Free energy of the attractive lattice gas on the stacked Shastry–Sutherland lattice with two types of bond

The infinite stacked Shastry–Sutherland lattice has sites A, B, C and D in each cell (x,y,z). With a bare letter meaning cell 0, the bonds of type 1 are the translates of A–B, A–B(1,0,0), A–C, A–C(0,−1,0), A–D(1,−1,0), B–C, B–D, B–D(0,−1,0), C–D and C–D(1,0,0); those of type 2 are the translates of A–A(0,0,1), B–B(0,0,1), C–C(0,0,1) and D–D(0,0,1). Each site holds n = 0 or 1 particles. The Boltzmann weight has a factor (5/3)^(nᵢnⱼ) for each bond of type 1, (5/4)^(nᵢnⱼ) for each bond of type 2 and (1/8)^nᵢ for each site. Z sums these weights on a box of N sites with free boundaries. Bound p = lim (ln Z)/N, which is −βf per site.

Bounds are rounded outwards (lower ones down, upper ones up). Gaps and percentages come from the printed numbers.

Give the states 0, 1 independent probabilities (5/6, 1/6) on every site. By Gibbs–Bogoliubov, p is at least any state's entropy plus its mean log weight, here 0.4506 + (5/72) ln(5/3) + (1/36) ln(5/4) + (1/6) ln(1/8), so p ≥ 0.1456.

Order the sites by z, then y, then x, then letter, and write the weight as a product of one factor W per site, which depends on that site and on a few earlier ones, its shield. Summing over the last site turns its W into a number R(shield), and so on backwards, so each site multiplies Z by between min R and max R. Moving a positive factor from some sites in one W to their translates in another leaves p unchanged, and can make R more even. Each site is numbered 0, and its shield 1, 2, … is the first k of its list, but always includes those before the semicolon, with which it interacts.
A: D(1,−1,0), C(0,−1,0), A(0,0,−1); D(0,−1,0), A(−1,0,0), C(0,0,−1), B(0,0,−1), B(1,0,−1), C(−1,0,0), D(2,−1,0)
B: A, A(−1,0,0), D(0,−1,0), B(0,0,−1); C(−1,0,0), C(0,0,−1), D(0,0,−1), A(0,1,−1), B(0,1,−1), D(1,0,−1)
C: B, A, C(0,0,−1); C(−1,0,0), A(0,1,−1), D(1,0,−1), D(0,0,−1), D(1,−1,0), B(0,1,−1), B(1,1,−1)
D: C, B, C(−1,0,0), D(0,0,−1); B(0,1,−1), A(−1,1,−1), D(−1,0,0), D(0,1,−1), C(−1,1,−1), C(0,1,−1)

With nothing moved, only the sites that interact with site 0 matter.
A: W = (5/3)^(n₀n₁ + n₀n₂) · (5/4)^(n₀n₃) · (1/8)^n₀, so R(000) = 1 + 1/8 = 9/8, R(001) = 1 + 5/32 = 37/32, R(010) = R(100) = 1 + 5/24 = 29/24, R(011) = R(101) = 1 + 25/96 = 121/96, R(110) = 1 + 25/72 = 97/72, R(111) = 1 + 125/288 = 413/288.
B: W = (5/3)^(n₀n₁ + n₀n₂ + n₀n₃) · (5/4)^(n₀n₄) · (1/8)^n₀, so R(0000) = 1 + 1/8 = 9/8, R(0001) = 37/32, R(0010) = R(0100) = R(1000) = 29/24, R(0011) = R(0101) = R(1001) = 121/96, R(0110) = R(1010) = R(1100) = 97/72, R(0111) = R(1011) = R(1101) = 413/288, R(1110) = 341/216, R(1111) = 1 + 625/864 = 1489/864.
C: W = (5/3)^(n₀n₁ + n₀n₂) · (5/4)^(n₀n₃) · (1/8)^n₀, so R(000) = 1 + 1/8 = 9/8, R(001) = 1 + 5/32 = 37/32, R(010) = R(100) = 1 + 5/24 = 29/24, R(011) = R(101) = 1 + 25/96 = 121/96, R(110) = 1 + 25/72 = 97/72, R(111) = 1 + 125/288 = 413/288.
D: W = (5/3)^(n₀n₁ + n₀n₂ + n₀n₃) · (5/4)^(n₀n₄) · (1/8)^n₀, so R(0000) = 1 + 1/8 = 9/8, R(0001) = 37/32, R(0010) = R(0100) = R(1000) = 29/24, R(0011) = R(0101) = R(1001) = 121/96, R(0110) = R(1010) = R(1100) = 97/72, R(0111) = R(1011) = R(1101) = 413/288, R(1110) = 341/216, R(1111) = 1 + 625/864 = 1489/864.
Hence 9/8 × 9/8 × 9/8 × 9/8 ≤ e^(4p) ≤ 413/288 × 1489/864 × 413/288 × 1489/864, and 0.117 ≤ p ≤ 0.453.

At k = 3, move factors from 1 of B to 0 of A; 2 of B to 0 of A; 3 of B to 0 of D; 2 of C to 0 of A; 1 of C to 0 of B; 2 of D to 0 of B; 1 of D to 0 of C and 3 of D to 0 of C.
A: W = (5/3)^(n₀n₁ + n₀n₂) · (5/4)^(n₀n₃) · (1/8)^n₀ · (7/6)^(2n₀) · (8/7)^n₀, so R(000) = 1 + 0.194 = 1.194, R(001) = 1 + 0.243 = 1.243, R(010) = R(100) = 1 + 0.324 = 1.324, R(011) = R(101) = 1 + 0.405 = 1.405, R(110) = 1 + 0.540 = 1.540, R(111) = 1 + 0.675 = 1.675.
B: W = (5/3)^(n₀n₁ + n₀n₂ + n₀n₃) · (5/4)^(n₀n₄) · (1/8)^n₀ · (6/7)^(−n₀ + n₁ + n₂ + n₃) · (8/7)^n₀, so R(0000) = 1.167, R(0001) = 1.208, R(0010) = R(0100) = R(1000) = 1.095, R(0011) = R(0101) = R(1001) = 1.155, R(0110) = R(1010) = R(1100) = 0.735 + 0.340 = 1.075, R(0111) = R(1011) = R(1101) = 1.160, R(1110) = 1.116, R(1111) = 0.630 + 0.607 = 1.237.
C: W = (5/3)^(n₀n₁ + n₀n₂) · (5/4)^(n₀n₃) · (1/8)^n₀ · (7/8)^(n₁ + n₂) · (7/6)^(2n₀), so R(000) = 1 + 0.170 = 1.170, R(001) = 1 + 0.213 = 1.213, R(010) = R(100) = 0.875 + 0.248 = 1.123, R(011) = R(101) = 0.875 + 0.310 = 1.185, R(110) = 0.7656 + 0.3618 ≈ 1.127, R(111) = 0.766 + 0.452 = 1.218.
D: W = (5/3)^(n₀n₁ + n₀n₂ + n₀n₃) · (5/4)^(n₀n₄) · (1/8)^n₀ · (7/6)^(n₀ − n₁ − n₂ − n₃), so R(0000) = 1.146, R(0001) = 1 + 0.182 = 1.182, R(0010) = R(0100) = R(1000) = 1.065, R(0011) = R(0101) = R(1001) = 1.118, R(0110) = R(1010) = R(1100) = 0.7347 + 0.2976 ≈ 1.032, R(0111) = R(1011) = R(1101) = 1.107, R(1110) = 1.055, R(1111) = 1.161.
Hence, rounding outwards, 1.194 × 1.074 × 1.123 × 1.032 ≤ e^(4p) ≤ 1.676 × 1.238 × 1.218 × 1.183, and 0.099 ≤ p ≤ 0.274.

Next, arbitrary moved factors are optimized for each side separately, the lower one by a local search. The upper bound is then the Markov entropy decomposition, which replaces the entropy per site by that of a site given its shield. Gaps are relative to Δ = p − 0.0285, the gain over uniformly random states, which is 0.127 at the midpoint of the best bounds.
k | shield states | p ≥ | p ≤ | gap/Δ | time
3 | 48 | 0.151 | 0.167 | 13% | 0.2 s
4 | 64 | 0.151 | 0.167 | 13% | 0.2 s
5 | 128 | 0.1529 | 0.1606 | 6.1% | 0.3 s
6 | 256 | 0.1535 | 0.1585 | 3.9% | 0.4 s
7 | 512 | 0.1540 | 0.1573 | 2.6% | 0.5 s
8 | 1,024 | 0.1542 | 0.1565 | 1.8% | 1 s
9 | 2,048 | 0.1543 | 0.1561 | 1.4% | 3 s
10 | 4,096 | 0.1544 | 0.1560 | 1.3% | 6 s

The Bethe approximation, 0.1541, lies 0.24% of Δ below the best lower bound. At k = 7, the upper bound is 0.453 with nothing moved, 0.1807 with one-site factors, 0.1578 with pairs and 0.1573 with triples, as with all factors.

The local distribution that attains the k = 10 upper bound has, uncertified, ⟨nᵢnⱼ⟩ = 0.058 on type 1, ⟨nᵢnⱼ⟩ = 0.049 on type 2 and ⟨nᵢ⟩ = 0.198, against 0.028, 0.028 and 0.167 in the product state. With the weight (1/8)^(nᵢ) changed to w^(nᵢ), w = 5/44 gives p ≤ 0.1384 and w = 11/80 gives p ≤ 0.1763. As p is convex in ln w, with slope ⟨nᵢ⟩, chords to p ≥ 0.1544 prove 0.167 ≤ ⟨nᵢ⟩ ≤ 0.230, averaged over sites.